Certified correlations of the spin-(1, 2, ½) Heisenberg strip of corner-sharing triangles with pendant spins

Each cell n ∈ ℤ has spins aₙ, bₙ and cₙ of lengths 1, 2 and ½ (ħ = 1), and

H = Σₙ [aₙ·bₙ + bₙ·aₙ₊₁ + aₙ·aₙ₊₁ + 0.25 bₙ·cₙ].

Bound the mean of O = (aₙ·bₙ)², averaged over n, in every ground state, and then other correlations.

Bounds are rounded outwards (lower ones down, upper ones up). Widths come from the printed bounds.

The spectrum of O runs from 1 to 9. A matrix-product state of bond dimension χ = 48 has energy at most U = −4.4338 per cell. A ground state of H is a trial state for H + tΣₙO, so if that operator's energy is at least L(t), then t⟨O⟩ ≥ L(t) − U.

For t = 0.25, that operator is the sum of the translates of

K = 0.38 a₁·b₁ + 0.62 a₂·b₂ + b₁·a₂ + a₁·a₂ + 0.25 b₁·c₁ − 0.04 (a₁·b₁)² + 0.29 (a₂·b₂)².

The lowest sectors of K begin at −3.270 for total spin 3/2, −3.304 for 5/2 and −3.290 for 7/2. So ⟨O⟩ ≥ (−3.304 + 4.4338)/0.25 ≥ 4.519.

For t = −0.25, take

K = 0.36 a₁·b₁ + 0.64 a₂·b₂ + b₁·a₂ + a₁·a₂ + 0.25 b₁·c₁ − 0.04 (a₁·b₁)² − 0.21 (a₂·b₂)².

The lowest sectors of K begin at −6.432 for total spin 3/2, −6.396 for 5/2 and −6.409 for 7/2. So ⟨O⟩ ≤ (−6.432 + 4.4338)/(−0.25) ≤ 7.993.

Averaged over translations, any state's density matrix on the consecutive sites a₁, b₁, c₁, a₂, b₂, c₂, a₃ (written a₁…a₃) has equal marginals on its first and last four spins. Minimizing the energy over all such matrices, at round values of t picked with hindsight from the optimization below, gives:

t | L(t) | ⟨O⟩
−0.2 | −5.9884 | ≤ 7.773
−0.1 | −5.1935 | ≤ 7.597
−0.05 | −4.8167 | ≤ 7.658
0.02 | −4.32667 | ≥ 5.356
0.05 | −4.1357 | ≥ 5.962
0.1 | −3.8480 | ≥ 5.858

With t optimized for each side, and shown rounded, the interval closes as follows. Each row rests on separate certificates, which are not printed. At infinite t, H drops out, which leaves a bound on O alone, such as an end of its spectrum. Widths are fractions of the operator's spectral range.

best cluster tried of each length, by L(0) | L(0) | best t (lower, upper) | ⟨O⟩ | width | time
a₁…a₂ | −5.097 | 0.15, −∞ | 1.520 to 9 | 94% | 0.07 s
a₁…b₂ | −4.555 | 0.1468, −0.18533 | 4.741 to 7.940 | 40% | 0.1 s
a₁…c₂ | −4.547 | 0.1428, −0.179 | 4.828 to 7.882 | 38% | 0.2 s
a₁…a₃ | −4.46101 | 0.0605, −0.0814 | 5.980 to 7.586 | 20% | 0.8 s

Without any U, a₁…a₃ allows 1 to 9; with U = −3.24999 (χ = 1), 1.786 to 9; with U = −4.27 (χ = 2), 4.493 to 8.488; with U = −4.392 (χ = 4), 5.442 to 7.956; with U = −4.4263 (χ = 8), 5.863 to 7.671.

The same method bounds other means. The last two columns, from the density matrix that gives L(0) and from the trial state, are uncertified.

operator | spectral range | proved on a₁…a₃ | width | at L(0) | trial state
aₙ·bₙ | 5 | −2.615 to −2.106 | 10% | −2.390 | −2.358
aₙ·aₙ₊₁ | 3 | 0.443 to 0.828 | 13% | 0.654 | 0.612
bₙ·cₙ | 2.5 | −1.453 to −1.160 | 12% | −1.341 | −1.319
(aₙ·bₙ)² | 8 | 5.980 to 7.586 | 20% | 6.842 | 6.719
cₙ·aₙ₊₁ | 1.5 | 0.358 to 0.498 | 9.3% | 0.454 | 0.442
cₙ·bₙ₊₁ | 2.5 | −1.247 to −0.475 | 31% | −0.889 | −0.867
bₙ·bₙ₊₁ | 10 | 2.401 to 3.839 | 14% | 3.249 | 3.050
cₙ·cₙ₊₁ | 1 | 0.072 to 0.25 | 18% | 0.182 | 0.207
aₙ·bₙ₊₁ | 5 | −1.935 to −0.086 | 37% | −1.018 | −0.940

These averages over n have consequences. The spins aₙ and bₙ are entangled for at least some n, as −2.106 < −2, the limit for separable states. The term aₙ·aₙ₊₁ has a positive mean energy, at least 0.443. The spins bₙ and cₙ are entangled for at least some n, as −1.16 < −1.